Weighted clusters for the spin-1/2 Heisenberg model in a field on the triangle-decorated Shastry–Sutherland lattice, J = (1, 1, 1, 1, 1), h = 1

Spins 1/2 sit on the infinite Shastry–Sutherland lattice with an extra site joined to both ends of every bond. Its 2D cell has 14 sites (A1 to A4, B1 to B8, C1, C2), and A2(0,1) is A2 shifted by (0,1) cells. Each cell's 30 bonds form five symmetry classes:
class 1, J₁ = 1: A1–A2, A1–A2(0,1), A1–A3, A1–A3(−1,0), A2–A4, A2–A4(−1,0), A3–A4, A3–A4(0,1) (original bonds, making a connected net)
class 2, J₂ = 1: A1–B2, A1–B3, A2–B1, A2–B5, A3–B7, A3–B8, A4–B4(1,0), A4–B6 (making three-site paths)
class 3, J₃ = 1: A1–B5, A1–B8, A2–B3(0,−1), A2–B4, A3–B2(1,0), A3–B6(0,1), A4–B1, A4–B7 (making three-site paths)
class 4, J₄ = 1: A1–A4(−1,1), A2–A3 (original bonds, making dimers)
class 5, J₅ = 1: A1–C2, A2–C1, A3–C1, A4–C2(1,−1) (making three-site paths)
H = Σ J Sᵢ·Sⱼ − h Σ Sᶻᵢ counts each bond once, with h = 1 and ħ = 1. Bound the ground-state energy per site, e.

Bounds are rounded outwards (lower ones down, upper ones up), and the levels in the term-by-term sum down. Gaps and percentages come from the printed numbers.

Let c₁, c₂, c₃, c₄, c₅ be the means of ⟨S·S⟩ over each class and m(A), m(B), m(C) those of ⟨Sᶻ⟩ over each letter's sites. Then e = (4/7)c₁ + (4/7)c₂ + (4/7)c₃ + (1/7)c₄ + (2/7)c₅ − (2/7)m(A) − (4/7)m(B) − (1/7)m(C). Let each bond take the field 0.1 |J| from an A site, 0.5 |J| from a B site and 0.5 |J| from a C site. One bond splits by its total Sᶻ, with levels −0.75, 0.25, 0.15, 0.35 in classes 1 and 4; −0.25 ± √0.29, −0.05, 0.55 in classes 2, 3 and 5. Term by term, e ≥ −(5/7) × 0.75 − (10/7) × 0.7886 > −1.6623.

Any state bounds e from above. These repeat a unit along the given cell vectors, perhaps with commuting or disjoint gates on top, so that interval arithmetic can evaluate them on the infinite lattice.
optimized unit | repeated by | e ≤
14 unentangled spins | (1,0) (0,1) | −0.5253
14 spins with 30 commuting gates exp(−iθSᶻSᶻ), one a bond, in local axes | (1,0) (0,1) | −0.6077
two 14-site clusters | (1,1) (1,−1) | −0.6006
one 14-site cluster joined by two 4-site gates | (1,0) (0,1) | −0.6188

For Anderson's cluster bound, spread one cell's total couplings, 8 for c₁, 8 for c₂, 8 for c₃, 2 for c₄, 4 for c₅, −4 for m(A), −8 for m(B) and −2 for m(C), over the matching terms in a cluster, to make an operator W. Averaged over its symmetry copies, ⟨W⟩ = 14e in the ground state, so e ≥ λ/14 for its lowest eigenvalue λ. The weights can be tuned, and other terms added with weights that cancel over equivalent places, since neither changes that average. These are five of 38 clusters tried with tuned weights, each the best trade-off of bound and simplicity in its size range, except IV, picked as a weaker contrast:
I, a triangle with four of its 20 neighbours: A1, A2, A3, C1, A4, B5, B8
II, a class-2 bond with seven of its nine neighbours: A1, B2, A3(−1,0), A4(−1,1), C2, A2(0,1), B3, B5, A2
III, A1 with its ten neighbours and one further site: A1, C2, A4(−1,1), A2(0,1), A3(−1,0), B2, B3, A2, A3, A4, B5, B8
IV, a class-4 bond with eight of its 15 neighbours and two further sites: A1, A4(−1,1), A2, A3, A2(−1,1), A3(−1,1), C1, C1(−1,1), B5, B8, B1(−1,1), B7(−1,1)
V, A1 with its ten neighbours and three further sites: A1, C2, A4(−1,1), A2(0,1), A3(−1,0), A2, A3, C1, B2, B3, B5, B8, B4(0,1), B6(−1,1)

The table has certified lower bounds on e, with the number of free weights in brackets. The gap is from a row's best bound to the best trial state's energy, relative to that energy's magnitude, 0.6188.
cluster | sites | bonds by class | equal weights | tuned weights | added pair terms | added three-site terms | gap | seconds
I | 7 | 4+2+2+1+2 | −0.8337 | −0.7050 (3) | −0.7039 (7) | −0.6998 (16) | 13% | 0.4
II | 9 | 5+3+3+1+2 | −0.7846 | −0.6809 (15) | −0.6804 (41) | −0.6765 (116) | 9.3% | 3
III | 12 | 8+4+4+2+2 | −0.8011 | −0.6603 (12) | −0.6572 (32) | −0.6529 (75) | 5.5% | 14
IV | 12 | 4+4+4+3+4 | −0.7538 | −0.7341 (2) | −0.7331 (4) | none free | 18% | 3
V | 14 | 6+6+6+2+4 | −0.6883 | −0.6584 (15) | −0.6556 (49) | not run | 5.9% | 29
On III, tuned weights close 77% of the gap from −0.8011, added pair terms 1.7% and added three-site terms 2.4%. The 9 sites of II beat the 12 of IV by 0.0566.

Number the sites of I from 1 to 7. Each row's terms share its weight evenly.
for | terms | equal weight | mean in a ground state of that W | tuned weight
c₁ | 1–2, 1–3 | 4 | 0.167 | 6.18
c₁ | 2–5, 3–5 | 4 | −0.415 | 1.82
c₂ | 2–6, 3–7 | 8 | −0.376 | 8
c₃ | 1–6, 1–7 | 8 | −0.427 | 8
c₄ | 2–3 | 2 | 0.200 | 2
c₅ | 2–4, 3–4 | 4 | −0.381 | 4
m(A) | 1 | −1 | −0.362 | −1.91
m(A) | 2, 3 | −2 | −0.313 | −2.4
m(A) | 5 | −1 | 0.350 | 0.31
m(B) | 6, 7 | −8 | 0.372 | −8
m(C) | 4 | −2 | 0.393 | −2
Equal weights let c₁ be −0.415 on 2–5 but 0.167 on the equivalent 1–2. Tuning gives these two terms the weights 0.91 and 3.1, and both means become −0.275 in a mixture of the tuned W's lowest states. For total Sᶻ = −1/2, 1/2, 3/2, 5/2, 7/2, W's lowest levels are −8.9036, −9.8686, −9.8694, −6.6106, 0.5000, and no other sector goes below the least of them. With these rounded weights, interval Cholesky factorization proves W ≥ −9.8694, so e ≥ −0.7050.

That optimum still tells apart operators that the lattice makes equivalent. Added terms equalize the set below, the best of up to four tried, using one of the four further free weights.
added terms | mean beforehand | weight
SˣSˣ + SʸSʸ on 1–4 | 0.084 | −0.42
SˣSˣ + SʸSʸ on 4–5 | 0.129 | 0.42
The eleven earlier weights are now 6.06, 1.94, 8, 8, 2, 4, −1.94, −2.4, 0.34, −8, −2. With this rounding, W ≥ −9.8562, so e ≥ −0.7041, a gain of 0.0009. The table's −0.7039 comes from a separate certificate, with all seven free weights tuned to seven decimals.

The best lower bound is the table's entry for III with added three-site terms, whose certificate isn't printed. So −0.6529 ≤ e ≤ −0.6188, which is 0.0935 to 0.1276 below the unentangled state's −0.5253.
uncertified mean | optimum of cluster III | best trial state | difference × coefficient in e
c₁ | −0.1654 | −0.0976 | 0.0387
c₂ | −0.1871 | −0.1991 | −0.0069
c₃ | −0.1860 | −0.2158 | −0.0170
c₄ | 0.0018 | 0.1364 | 0.0192
c₅ | −0.2569 | −0.3094 | −0.0150
m(A) | −0.1449 | −0.1810 | 0.0103
m(B) | 0.4483 | 0.4459 | 0.0014
m(C) | 0.4008 | 0.3781 | 0.0032
The last column adds up to 0.0339, which differs from cluster III's gap of 0.0341 owing to rounding.

Retuning cluster III, without added terms, at other values of h gives these bounds, beside some of its uncertified means:
h | e ≥ | m(A) | m(B) | m(C)
0.25 | −0.4763 | −0.20 | 0.39 | 0.37
0.5 | −0.5338 | −0.20 | 0.41 | 0.39
0.75 | −0.5949 | −0.18 | 0.43 | 0.40
1.25 | −0.7306 | −0.12 | 0.46 | 0.44
1.5 | −0.8043 | −0.10 | 0.46 | 0.44
2 | −0.9582 | −0.06 | 0.47 | 0.45
Used as a trial state at another h, the original ground state has energy e + (−(2/7)m(A) − (4/7)m(B) − (1/7)m(C))(h − 1), which can't be below that row's bound. Since e ≤ −0.6188, h = 2 gives (2/7)m(A) + (4/7)m(B) + (1/7)m(C) ≤ (−0.9582 + 0.6188)/(−1) ≤ 0.340 and h = 0.25 gives (2/7)m(A) + (4/7)m(B) + (1/7)m(C) ≥ (−0.4763 + 0.6188)/0.75 ≥ 0.190.